Which solvable potential comes closest to a sum of two powers?

In the continuum in three dimensions, H = −∇² + V(r) (ħ = 1, mass ½), with V(r) = r^(3/2) − 0.2/√r. With n radial nodes, bound the levels (n = 0, ℓ = 0), (n = 0, ℓ = 1), (n = 1, ℓ = 1) and (n = 2, ℓ = 0) by pointwise comparison with solvable potentials. Errors, in brackets, are relative to the kinetic energy.

Bounds are rounded outwards (lower ones down, upper ones up). Errors and the gap come from the printed numbers.

Let U be V plus the centrifugal term. If U − W ≥ c everywhere, min–max puts each level above c plus W's level, and U − W ≤ c puts it below. Each c is proved in interval arithmetic, for rounded parameters. Only some of the forms tried are listed. On each side the last is the best, leaving aside any that barely improves on a simpler one. Errors are measured from the middle of the node count's interval.

For n = 0, ℓ = 0, U = r^(3/2) − 0.2/√r, and a validated node count gives 2.5146 < E < 2.5147, with a kinetic energy near 1.19.
- The Coulomb form, W = s(s − 1)/r² − b/r, has the level −b²/(2n + 2s)². With s = 1 and b = 1.86: W = −1.86/r and U − W ≥ 2.651, tightest at r ≈ 1.1. Adding −(1.86/2)² ≈ −0.865 gives E ≥ 1.78 (62%).
- The Pöschl–Teller form, W = α²s(s − 1)/sinh²(αr) − α²b(b + 1) sech²(αr), has the level −α²(b − s − 2n)² if b > s + 2n. With α = 0.32, s = 0.96 and b = 8.57: W = −0.00393216/sinh²(0.32r) − 8.39832576 sech²(0.32r) and U − W ≥ 8.406, tightest at r ≈ 0.56 and 1.8. Adding −(0.32·7.61)² ≈ −5.9302 gives E ≥ 2.475 (3.3%).
- From below, the search found no gain from moving s away from 1 in the Coulomb form.
- The oscillator form, W = s(s − 1)/r² + b²r², has the level b(4n + 2s + 1). With s = 1 and b = 0.82: W = 0.6724r² and U − W ≤ 0.172, tightest at r ≈ 1.3. Adding 0.82·3 ≈ 2.460 gives E ≤ 2.64 (11%).
- From above, the search found no gain from moving s away from 1 in the oscillator form.
The gap is 14%. This is how far the two best curves lie from U:
r | 0.33 | 0.69 | 1.2 | 1.8 | 2.5
probability inside r | 2% | 15% | 49% | 84% | 98%
Pöschl–Teller, below | 0.092 | 0.008 | 0.024 | 0.00009 | 0.120
oscillator, above | 0.404 | 0.160 | 0.008 | 0.085 | 0.548

For n = 0, ℓ = 1, U = r^(3/2) − 0.2/√r + 2/r², and a validated node count gives 4.0925 < E < 4.0926, with a kinetic energy near 1.84.
- Coulomb, with s = 2 and b = 5.01: W = 2/r² − 5.01/r and U − W ≥ 4.996, tightest at r ≈ 1.6. Adding −(5.01/4)² ≈ −1.569 gives E ≥ 3.42 (37%).
- Pöschl–Teller, with α = 0.21, s = 1.93 and b = 18: W = 0.07915509/sinh²(0.21r) − 15.0822 sech²(0.21r) and U − W ≥ 15.4635, tightest at r ≈ 1.1. Adding −(0.21·16.07)² ≈ −11.3886 gives E ≥ 4.074 (1.0%).
- Oscillator, with s = 2 and b = 0.751: W = 2/r² + 0.564001r² and U − W ≤ 0.439, tightest at r ≈ 1.8. Adding 0.751·5 ≈ 3.755 gives E ≤ 4.20 (5.8%).
- The trigonometric Rosen–Morse form, W = s(s − 1)α²/sin²(αr) − bα cot(αr), has the level −b²/(2n + 2s)² + α²(n + s)² inside a wall at π/α. With α = 0.66, s = 2.58 and b = 4.75: W = 1.77567984/sin²(0.66r) − 3.135 cot(0.66r) and U − W ≤ 2.1199, tightest at r ≈ 1.1 and 2.3. Adding 1.7028² − (4.75/5.16)² ≈ 2.05213 gives E ≤ 4.173 (4.4%).

For n = 1, ℓ = 1, U = r^(3/2) − 0.2/√r + 2/r², and a validated node count gives 6.8235 < E < 6.8236, with a kinetic energy near 3.01.
- Coulomb, with s = 2 and b = 8.84: W = 2/r² − 8.84/r and U − W ≥ 7.106, tightest at r ≈ 2.0. Adding −(8.84/6)² ≈ −2.171 gives E ≥ 4.93 (63%).
- Pöschl–Teller, with α = 0.17, s = 1.93 and b = 26.6: W = 0.05187261/sinh²(0.17r) − 21.217224 sech²(0.17r) and U − W ≥ 21.6379, tightest at r ≈ 0.99. Adding −(0.17·22.67)² ≈ −14.8525 gives E ≥ 6.785 (1.3%).
- Oscillator, with s = 2 and b = 0.69: W = 2/r² + 0.4761r² and U − W ≤ 0.852, tightest at r ≈ 2.5. Adding 0.69·9 ≈ 6.210 gives E ≤ 7.07 (8.2%).
- Trigonometric Rosen–Morse, with α = 0.56, s = 2.77 and b = 6.71: W = 1.53754944/sin²(0.56r) − 3.7576 cot(0.56r) and U − W ≤ 3.349, tightest at r ≈ 0.97 and 3.2. Adding 2.1112² − (6.71/7.54)² ≈ 3.665 gives E ≤ 7.02 (6.5%).

For n = 2, ℓ = 0, U = r^(3/2) − 0.2/√r, and a validated node count gives 8.0805 < E < 8.0806, with a kinetic energy near 3.55.
- Pöschl–Teller, with α = 0.18, s = 0.95 and b = 24.6: W = −0.001539/sinh²(0.18r) − 20.404224 sech²(0.18r) and U − W ≥ 20.4942, tightest at r ≈ 0.52 and 3.5. Adding −(0.18·19.65)² ≈ −12.5104 gives E ≥ 7.983 (2.7%).
- Trigonometric Rosen–Morse, with α = 0.58, s = 1.85 and b = 5.37: W = 0.528989/sin²(0.58r) − 3.1146 cot(0.58r) and U − W ≤ 4.254, tightest at r ≈ 0.62 and 3.6. Adding 2.233² − (5.37/7.7)² ≈ 4.500 gives E ≤ 8.76 (19%).
- Oscillator, with s = 1 and b = 0.668: W = 0.446224r² and U − W ≤ 1.069, tightest at r ≈ 2.9. Adding 0.668·11 ≈ 7.348 gives E ≤ 8.42 (9.6%).

By these comparisons, the step from (n = 1, ℓ = 1) up to (n = 2, ℓ = 0) is between 0.96 and 1.64, which proves their order.